Anticommuting sets for five Pauli strings on four qubits

Each site has a spin ½ with Pauli matrices X, Y, Z, and a string is a product of these. Enclose the lowest eigenvalue E₀ of
  (a) H = −Y₁ − Z₄ − 2Z₁X₂ − Z₁X₃ − Z₃Y₄
  (b) H = −Y₁ − Z₄ + Z₁X₂ + Z₁X₃ − Z₃Y₄
  (c) H = −2Y₁ − 2Z₄ + Z₁X₂ − Z₁X₃ − 2Z₃Y₄
  (d) H = Y₁ + Z₄ + 2Z₁X₂ − 2Z₁X₃ + Z₃Y₄

Bounds are rounded outwards (lower ones down, upper ones up). Percentages come from the rounded numbers as printed.

(a) Giving each term its own lowest eigenvalue, E₀ ≥ −6. These terms anticommute:
  Y₁ with Z₁X₂, Z₁X₃
  Z₄ with Z₃Y₄
  Z₁X₃ with Z₃Y₄
A sum Σ aP of mutually anticommuting strings squares to Σ a², so it is at least −√(Σ a²). Splitting the terms into such groups,
  −Y₁ − 2Z₁X₂ ≥ −√(1 + 4) = −√5
  −Z₄ − Z₃Y₄ ≥ −√(1 + 1) = −√2
  −Z₁X₃ ≥ −1
and E₀ ≥ −1 − √2 − √5 ≥ −4.6503.

Putting a = ⟨P⟩ gives Σ⟨P⟩² ≤ 1 on any such set. These inequalities can be added with weights, even where the sets overlap. The weighted sets
  2 × {Y₁, Z₁X₂}
  1 × {Z₁X₃, Z₃Y₄}
  1 × {Z₄, Z₃Y₄}
add up to 2⟨Y₁⟩² + ⟨Z₄⟩² + 2⟨Z₁X₂⟩² + ⟨Z₁X₃⟩² + 2⟨Z₃Y₄⟩² ≤ 4. By Cauchy–Schwarz, with each squared coupling divided by its coefficient in that sum,
  ⟨H⟩² ≤ 4·(1/2 + 1 + 4/2 + 1 + 1/2) = 20,
so E₀ ≥ −2√5 ≥ −4.4722.

For an upper bound, take these blocks side by side (unnormalized, with Z = 1 on ↑):
  6|↑↑⟩ + 6|↑↓⟩ + i|↓↑⟩ + i|↓↓⟩ on sites 1 and 2, with ⟨Y₁⟩ = 12/37, ⟨Z₁⟩ = ⟨Z₁X₂⟩ = 35/37
  4|↑↑⟩ + i|↑↓⟩ + 4|↓↑⟩ − i|↓↓⟩ on sites 3 and 4, with ⟨X₃⟩ = ⟨Z₄⟩ = 15/17, ⟨Z₃Y₄⟩ = 8/17
A term's mean is the product of its parts' means in the blocks. This gives ⟨H⟩ = −12/37 − 15/17 − 2·(35/37) − (35/37)·(15/17) − 8/17 = −2770/629 ≤ −4.4038.

Hence −4.4722 ≤ E₀ ≤ −4.4038, a gap of 1.6% of the trial energy's depth below the spectrum's mean (at 0). Numerically (uncertified) E₀ ≈ −4.4073, so the lower bound has 95% of the slack.

(b) Term by term, E₀ ≥ −5. Grouping the terms,
  −Y₁ + Z₁X₂ ≥ −√(1 + 1) = −√2
  −Z₄ − Z₃Y₄ ≥ −√(1 + 1) = −√2
  Z₁X₃ ≥ −1
and E₀ ≥ −1 − 2√2 ≥ −3.8285.

The weighted sets
  2 × {Y₁, Z₁X₂}
  1 × {Y₁, Z₁X₃}
  1 × {Z₁X₃, Z₃Y₄}
  2 × {Z₄, Z₃Y₄}
add up to 3⟨Y₁⟩² + 2⟨Z₄⟩² + 2⟨Z₁X₂⟩² + 2⟨Z₁X₃⟩² + 3⟨Z₃Y₄⟩² ≤ 6. By Cauchy–Schwarz,
  ⟨H⟩² ≤ 6·(1/3 + 1/2 + 1/2 + 1/2 + 1/3) = 13,
so E₀ ≥ −√13 ≥ −3.6056.

For an upper bound, take these blocks side by side:
  −i|↑↑⟩ − i|↑↓⟩ + 4|↓↑⟩ + 4|↓↓⟩ on sites 1 and 2, with ⟨Y₁⟩ = 8/17, ⟨Z₁⟩ = ⟨Z₁X₂⟩ = −15/17
  4|↑↑⟩ + i|↑↓⟩ + 4|↓↑⟩ − i|↓↓⟩ on sites 3 and 4, with ⟨X₃⟩ = ⟨Z₄⟩ = 15/17, ⟨Z₃Y₄⟩ = 8/17
This gives ⟨H⟩ = −8/17 − 15/17 − 15/17 + (−15/17)·(15/17) − 8/17 = −1007/289 ≤ −3.4844.

Hence −3.6056 ≤ E₀ ≤ −3.4844, a gap of 3.5% of the trial energy's depth below the spectrum's mean (at 0). Numerically E₀ ≈ −3.4940, so the lower bound has 92% of the slack.

(c) Term by term, E₀ ≥ −8. Grouping the terms,
  −2Y₁ + Z₁X₂ ≥ −√(4 + 1) = −√5
  −2Z₄ − 2Z₃Y₄ ≥ −√(4 + 4) = −2√2
  −Z₁X₃ ≥ −1
and E₀ ≥ −1 − 2√2 − √5 ≥ −6.0645.

The weighted sets
  1 × {Y₁, Z₁X₂}
  1 × {Y₁, Z₁X₃}
  2 × {Z₄, Z₃Y₄}
add up to 2⟨Y₁⟩² + 2⟨Z₄⟩² + ⟨Z₁X₂⟩² + ⟨Z₁X₃⟩² + 2⟨Z₃Y₄⟩² ≤ 4. By Cauchy–Schwarz,
  ⟨H⟩² ≤ 4·(4/2 + 4/2 + 1 + 1 + 4/2) = 32,
so E₀ ≥ −4√2 ≥ −5.6569.

For an upper bound, take these blocks side by side:
  2|↑↑⟩ − 2|↑↓⟩ + i|↓↑⟩ − i|↓↓⟩ on sites 1 and 2, with ⟨Y₁⟩ = 4/5, ⟨Z₁⟩ = 3/5, ⟨Z₁X₂⟩ = −3/5
  3|↑↑⟩ + i|↑↓⟩ + 3|↓↑⟩ − i|↓↓⟩ on sites 3 and 4, with ⟨X₃⟩ = ⟨Z₄⟩ = 4/5, ⟨Z₃Y₄⟩ = 3/5
This gives ⟨H⟩ = −2·(4/5) − 2·(4/5) − 3/5 − (3/5)·(4/5) − 2·(3/5) = −5.48.

Hence −5.6569 ≤ E₀ ≤ −5.48, a gap of 3.2% of the trial energy's depth below the spectrum's mean (at 0). Numerically E₀ ≈ −5.5115, so the lower bound has 82% of the slack.

(d) Term by term, E₀ ≥ −7. Grouping the terms,
  Y₁ + 2Z₁X₂ ≥ −√(1 + 4) = −√5
  −2Z₁X₃ + Z₃Y₄ ≥ −√(4 + 1) = −√5
  Z₄ ≥ −1
and E₀ ≥ −1 − 2√5 ≥ −5.4722.

The weighted sets
  4 × {Y₁, Z₁X₂}
  1 × {Y₁, Z₁X₃}
  3 × {Z₁X₃, Z₃Y₄}
  2 × {Z₄, Z₃Y₄}
add up to 5⟨Y₁⟩² + 2⟨Z₄⟩² + 4⟨Z₁X₂⟩² + 4⟨Z₁X₃⟩² + 5⟨Z₃Y₄⟩² ≤ 10. By Cauchy–Schwarz,
  ⟨H⟩² ≤ 10·(1/5 + 1/2 + 4/4 + 4/4 + 1/5) = 29,
so E₀ ≥ −√29 ≥ −5.3852.

For an upper bound, start from the uniform mixture with Z₁X₂ = Z₄ = −1, Z₁X₃ = 1. With c = cos θ and s = sin θ, U = exp(iθG/2) has U†PU = cP + i·sPG if P anticommutes with G. Apply U in turn for
  G = Z₃X₄, c₁ = 24/25, s₁ = 7/25
  G = X₁X₂, c₂ = 24/25, s₂ = 7/25
Only products of the fixed strings have nonzero means in the starting state, so ⟨Y₁⟩ = −s₂ = −7/25, ⟨Z₄⟩ = −c₁ = −24/25, ⟨Z₁X₂⟩ = −c₂ = −24/25, ⟨Z₁X₃⟩ = c₁c₂ = 576/625, ⟨Z₃Y₄⟩ = −s₁ = −7/25. This gives ⟨H⟩ = −7/25 − 24/25 + 2·(−24/25) − 2·(576/625) − 7/25 = −5.2832.

Hence −5.3852 ≤ E₀ ≤ −5.2832, a gap of 1.9% of the trial energy's depth below the spectrum's mean (at 0). Numerically E₀ ≈ −5.2925, so the lower bound has 91% of the slack.